Replacing the long-range repulsion in an 11-dot piece of the triangular lattice by a short-range lower bound

The dots, with one orbital each, lie on a triangular grid:

       1   2       3
 4   5   6   7   8
   9          10  11

The 16 nearest-neighbour bonds are 1–2, 4–5–6–7–8, 10–11, 1–5, 1–6, 2–6, 2–7, 3–8, 4–9, 5–9, 7–10, 8–10 and 8–11. The Hamiltonian is H = −t Σ hᵢⱼ + U Σ nᵢ↑nᵢ↓ + Σ Vᵢⱼnᵢnⱼ, where hᵢⱼ = Σσ (c†ᵢσ cⱼσ + h.c.) hops along a bond. Here t = 1 and U = 12, so energies are in units of t. The last sum has each pair of dots once. At r spacings apart, Vᵢⱼ is 4/r rounded to 0.01.

E₀ is the lowest energy of this finite extended Hubbard model with four electrons. How much of the repulsion can a short-range model keep, while staying below it as an operator?

Bounds are rounded outwards (lower ones down, upper ones up), and the uniform repulsion W is rounded down. Errors come from the printed numbers.

Up to one-body terms the repulsion is ½Σᵢⱼ Vᵢⱼnᵢnⱼ, with Vᵢᵢ = U. Some of its rows are:
dot 1: 12.00, 4.00, 1.33, 2.31, 4.00, 4.00, 2.31, 1.51, 2.00, 1.51, 1.15
dot 2: 4.00, 12.00, 2.00, 1.51, 2.31, 4.00, 4.00, 2.31, 1.51, 2.00, 1.51
dot 3: 1.33, 2.00, 12.00, 0.87, 1.11, 1.51, 2.31, 4.00, 0.92, 2.00, 2.31
dot 4: 2.31, 1.51, 0.87, 12.00, 4.00, 2.00, 1.33, 1.00, 4.00, 1.11, 0.87
dot 5: 4.00, 2.31, 1.11, 4.00, 12.00, 4.00, 2.00, 1.33, 4.00, 1.51, 1.11
dot 6: 4.00, 4.00, 1.51, 2.00, 4.00, 12.00, 4.00, 2.00, 2.31, 2.31, 1.51

Put xᵢ = nᵢ − ρᵢ, with ρ = (0.39, 0.23, 0.62, 0.46, 0.27, 0.26, 0.18, 0.35, 0.39, 0.38, 0.47) rounded from the density of H's numerical ground state and adjusted so that Σxᵢ = 0; all eigenvalues below are on such neutral vectors. If V − W is positive semidefinite on them, dropping ½x·(V − W)x can only lower the energy. This is Onsager's argument, and it leaves the repulsion W and a one-body potential. The simpler model's ground state, tried in the full H, also gives an upper bound. A uniform on-site W can be as large as V's least eigenvalue, 6.521, whose charge pattern is (0.21, −0.26, 0.14, −0.08, 0.11, −0.35, 0.64, −0.44, 0.003, −0.24, 0.26). With W = 6.52, the dropped term's mean in H's numerical ground state is spread over V's eigenvectors as follows.

eigenvalue v | ⟨x²⟩ along it | ½(v − 6.52)⟨x²⟩
6.521 | 0.2669 | 0.0001
6.757 | 0.2784 | 0.033
7.339 | 0.3582 | 0.147
7.628 | 0.3668 | 0.203
8.040 | 0.3762 | 0.286
8.434 | 0.2580 | 0.247
9.458 | 0.2288 | 0.336
10.703 | 0.2188 | 0.458
13.504 | 0.0887 | 0.310
18.353 | 0.0321 | 0.190

A small semidefinite program then chooses, for each of three ranges, a W that is positive semidefinite on neutral vectors and makes that mean nearly least, and V − W ⪰ 0 is checked exactly after rounding. The longest-ranged W is not shown. The table has each entry where some W isn't 0.

dot or pair | V | W on-site | W up to one bond
1 | 12.00 | 6.98 | 8.56
2 | 12.00 | 6.95 | 8.43
3 | 12.00 | 9.21 | 9.41
4 | 12.00 | 7.73 | 9.90
5 | 12.00 | 6.26 | 9.35
6 | 12.00 | 7.14 | 7.84
7 | 12.00 | 4.89 | 8.99
8 | 12.00 | 5.93 | 9.10
9 | 12.00 | 7.82 | 10.23
10 | 12.00 | 6.94 | 9.73
11 | 12.00 | 8.09 | 9.52
1–2 | 4.00 | 0 | 1.08
1–5 | 4.00 | 0 | 1.12
1–6 | 4.00 | 0 | 0.85
2–6 | 4.00 | 0 | 0.69
2–7 | 4.00 | 0 | 1.18
3–8 | 4.00 | 0 | 1.35
4–5 | 4.00 | 0 | 1.82
4–9 | 4.00 | 0 | 2.28
5–6 | 4.00 | 0 | 1.08
5–9 | 4.00 | 0 | 1.97
6–7 | 4.00 | 0 | 1.10
7–8 | 4.00 | 0 | 1.35
7–10 | 4.00 | 0 | 1.59
8–10 | 4.00 | 0 | 1.62
8–11 | 4.00 | 0 | 1.50
10–11 | 4.00 | 0 | 1.90

Each interacting model's energy is certified by Cholesky factorization in every spin sector, in about 0.9 s. The best determinant found, which breaks spin symmetry with |n↑ − n↓| up to 0.85, gives 2.881, which is 0.455 above the last row's upper bound. Errors are measured from that bound, as shares of this correlation energy.

W | largest eigenvalue of V − W | dropped term's mean in H's state | Σ⟨nᵢ↑nᵢ↓⟩ in the simpler model | E₀ ≥ | E₀ ≤ | lower bound's error
none (Hartree) | 18.35 | 10.271 | 0.50 | −11.362 | 8.741 | 3030%
uniform on-site | 11.83 | 2.210 | 0.09 | −0.358 | 3.474 | 612%
on-site | 11.32 | 1.399 | 0.09 | 0.545 | 3.239 | 413%
up to one bond | 5.28 | 0.442 | 0.05 | 1.946 | 2.486 | 105%
up to two bonds | 0.86 | 0.125 | 0.04 | 2.297 | 2.429 | 28%
all of V | 0.00 | 0.000 | 0.04 | 2.425 | 2.426 | –

A lower bound loses the dropped mean plus whatever the simpler model gains by relaxing: in the row “on-site”, 1.399 + 0.482 = 1.881. Cutting V off in the fluctuations x, while keeping the one-body potential, isn't safe. Taking U alone or U and the bonds' Vᵢⱼ as W leaves least eigenvalues of −5.48 and −6.10 in V − W, and gives energies of about 6.659 and 2.653, both above E₀.